Weighted clusters for a Kitaev–Heisenberg-type model on the square-octagon lattice, K = (1, 1), J = 0.5

Spins 1/2 with Pauli matrices σ = (X, Y, Z) sit on the infinite square-octagon lattice (4.8²). Its 2D cell has eight sites (A1 to A8), and A5(0,1) is A5 shifted by (0,1) cells. Each cell's twelve bonds form two symmetry classes:
class 1, K₁ = 1: x-bonds A1–A8, A2–A5, A3–A4, A6–A7; y-bonds A1–A3, A2–A7, A4–A8, A5–A6 (making squares)
class 2, K₂ = 1: z-bonds A1–A2, A3–A5(0,1), A4–A6(1,1), A7–A8(−1,0) (making dimers)
H = Σ K σᵞᵢσᵞⱼ + J Σ σᵢ·σⱼ counts each bond once, with J = 0.5. Here γ is the bond's own axis. Bound the ground-state energy per site, e.

Bounds are rounded outwards (lower ones down, upper ones up). Unless stated otherwise, gaps and percentages come from the printed numbers.

Let k₁, k₂ be the means of ⟨σᵞσᵞ⟩ over each class and c₁, c₂ those of ⟨σ·σ⟩ over each class. Then e = k₁ + 0.5 k₂ + 0.5 c₁ + 0.25 c₂. A symmetry that permutes the bonds' axes permutes X, Y and Z with them, by a rotation that includes time reversal if the permutation is odd. One bond is diagonal in Bell states, with levels −2.5, −0.5, 1.5, 1.5. Term by term, e ≥ −(3/2) × 2.5 = −3.7500.

Any state bounds e from above. These repeat a unit along the given cell vectors, perhaps with commuting or disjoint gates on top, so that interval arithmetic can evaluate them on the infinite lattice.
optimized unit | repeated by | e ≤
eight unentangled spins | (1,0) (0,1) | −1.25 + 10⁻⁶
eight spins with 12 commuting gates exp(−iθSᶻSᶻ), one a bond, in local axes | (1,0) (0,1) | −1.7382
one 16-site cluster | (1,1) (1,−1) | −1.8041
one 16-site cluster joined by three 4-site gates | (1,1) (1,−1) | −1.8405

For Anderson's cluster bound, spread one cell's total couplings, 8 for k₁, 4 for k₂, 4 for c₁ and 2 for c₂, over the matching terms in a cluster, to make an operator W. Averaged over its symmetry copies, ⟨W⟩ = 8e in the ground state, so e ≥ λ/8 for its lowest eigenvalue λ. The weights can be tuned, and other terms added with weights that cancel over equivalent places, since neither changes that average. These are six of 42 clusters tried with tuned weights, each the best trade-off of bound and simplicity in its size range, except III, picked as a weaker contrast:
I, A1 with its three neighbours: A1, A2, A3, A8
II, A1 with its three neighbours and three further sites: A1, A2, A3, A8, A4, A5(0,1), A7(1,0)
III, an octagon: A1, A2, A5, A3(0,−1), A4(0,−1), A6(1,0), A7(1,0), A8
IV, A1 with its three neighbours and five further sites: A1, A2, A3, A8, A4, A5, A7, A5(0,1), A7(1,0)
V, A1 with its three neighbours and seven further sites: A1, A2, A3, A8, A4, A5, A7, A6, A6(1,1), A5(0,1), A7(1,0)
VI, A1 with its three neighbours and eight further sites: A1, A2, A3, A8, A4, A5, A7, A6, A6(1,1), A5(0,1), A7(1,0), A4(−1,−1)

The table has certified lower bounds on e, with the number of free weights in brackets. The gap is from a row's best bound to the best trial state's energy, relative to that energy's magnitude, 1.8405.
cluster | sites | bonds by class | equal weights | tuned weights | added pair terms | added four-site terms | gap | seconds
I | 4 | 2+1 | −2.1008 | none free | none free | none free | 14% | <0.1
II | 7 | 4+3 | −2.0637 | −2.0414 (4) | −2.0312 (19) | not run | 10% | 0.1
III | 8 | 4+4 | −2.6082 | none free | −2.6042 (1) | none free | 41% | 0.4
IV | 9 | 6+3 | −2.0283 | −1.9731 (6) | −1.9468 (29) | not run | 5.8% | 0.8
V | 11 | 8+4 | −2.1323 | −1.9678 (10) | −1.9323 (53) | not run | 5.0% | 8
VI | 12 | 8+5 | −2.0438 | −1.9661 (12) | −1.9229 (68) | not run | 4.5% | 19
On VI, tuned weights close 38% of the gap from −2.0438 and added pair terms 21%. The 7 sites of II beat the 8 of III by 0.573.

Number the sites of V from 1 to 11. Each row's terms share its weight evenly.
for | terms | equal weight | mean in a ground state of that W | tuned weight
k₁ | 1–3, 1–4 | 2 | −0.482 | 3.9
k₁ | 2–6, 2–7 | 2 | −0.626 | 1.6
k₁ | 3–5, 4–5 | 2 | −0.366 | 2.3
k₁ | 6–8, 7–8 | 2 | −0.692 | 0.2
k₂ | 1–2 | 1 | −0.385 | 2.3
k₂ | 3–10, 4–11 | 2 | −0.746 | 1.6
k₂ | 5–9 | 1 | −0.828 | 0.1
c₁ | 1–3, 1–4 | 1 | −1.413 | 2.1
c₁ | 2–6, 2–7 | 1 | −1.796 | 0.9
c₁ | 3–5, 4–5 | 1 | −1.045 | 1
c₁ | 6–8, 7–8 | 1 | −1.973 | 0
c₂ | 1–2 | 0.5 | −0.980 | 1
c₂ | 3–10, 4–11 | 1 | −2.107 | 0.8
c₂ | 5–9 | 0.5 | −2.397 | 0.2
Equal weights let c₁ be −1.973 on 6–8 but −1.045 on the equivalent 3–5. Tuning gives these two terms the weights 0 and 0.50, and both means become −1.625 in a mixture of the tuned W's lowest states. With these rounded weights, interval Cholesky factorization proves W ≥ −15.7439, so e ≥ −1.9680. The table's −1.9678 comes from a separate certificate, with the weights tuned to seven decimals.

That optimum still tells apart operators that the lattice makes equivalent. Added terms equalize the sets (a), (b) and (c) in turn, each the best of up to four tried, using seven of the 43 further free weights.
set | added terms | mean just before its turn | weight
(a) | Z₂Z₁₀, Z₂Z₁₁ | −0.316 | 0.57
(a) | Z₉Z₁₁, Z₉Z₁₀ | −0.644 | −0.57
(b) | Z₁Z₈ | −0.217 | 0.23
(b) | Z₁Z₉ | −0.229 | 0.06
(b) | Z₂Z₅ | −0.229 | 0.07
(b) | Z₃Z₁₁, Z₄Z₁₀ | −0.292 | −0.36
(c) | X₁X₅, Y₁Y₅ | 0.317 | −0.5
(c) | X₂X₈, Y₂Y₈ | 0.315 | −0.5
(c) | X₃X₄, Y₃Y₄ | 0.324 | 0.19
(c) | X₆X₇, Y₆Y₇ | 0.394 | 0.81
The 14 earlier weights are now 2.82, 2.25, 2.23, 0.7, 1.38, 1.5, 1.12, 2.14, 0.86, 1.12, −0.12, 1.28, 0.69, 0.03. With this rounding, W ≥ −15.5792, so e ≥ −1.9474, a gain of 0.0206. With unrounded weights, the three steps bring 73.6%, 7.7% and 18.7% of the gain. The table's −1.9323 comes from a separate certificate, with all 53 free weights tuned to seven decimals.

The best lower bound is the table's entry for VI with added pair terms, whose certificate isn't printed. So −1.9229 ≤ e ≤ −1.8405, which is 0.5905 to 0.6729 below the unentangled state's −1.25. Diagonalizing 16 sites with periods (1,1) (1,−1) gives an uncertified −1.9106.
uncertified mean | optimum of cluster VI | best trial state | difference × coefficient in e
k₁ | −0.5470 | −0.5008 | 0.0462
k₂ | −0.4855 | −0.5111 | −0.0128
c₁ | −1.6062 | −1.6596 | −0.0267
c₂ | −1.3201 | −1.0178 | 0.0756
The last column adds up to 0.0823, which differs from cluster VI's gap of 0.0824 owing to rounding.

Retuning cluster V, without added terms, at other values of J gives these bounds, beside its uncertified means:
J | e ≥ | k₁ | k₂ | c₁ | c₂
−0.1 | −0.8860 | −0.56 | −0.52 | 0.54 | 0.12
0.1 | −1.0513 | −0.57 | −0.52 | −1.68 | −1.11
0.3 | −1.5063 | −0.56 | −0.52 | −1.64 | −1.32
0.7 | −2.4317 | −0.55 | −0.51 | −1.62 | −1.41
0.9 | −2.8968 | −0.55 | −0.51 | −1.62 | −1.42
1.3 | −3.8289 | −0.55 | −0.50 | −1.62 | −1.43
Used as a trial state at another J, the original ground state has energy e + (c₁ + 0.5 c₂)(J − 0.5), which can't be below that row's bound. Since e ≤ −1.8405, J = 1.3 gives c₁ + 0.5 c₂ ≥ (−3.8289 + 1.8405)/0.8 ≥ −2.486 and J = 0.1 gives c₁ + 0.5 c₂ ≤ (−1.0513 + 1.8405)/(−0.4) ≤ −1.973.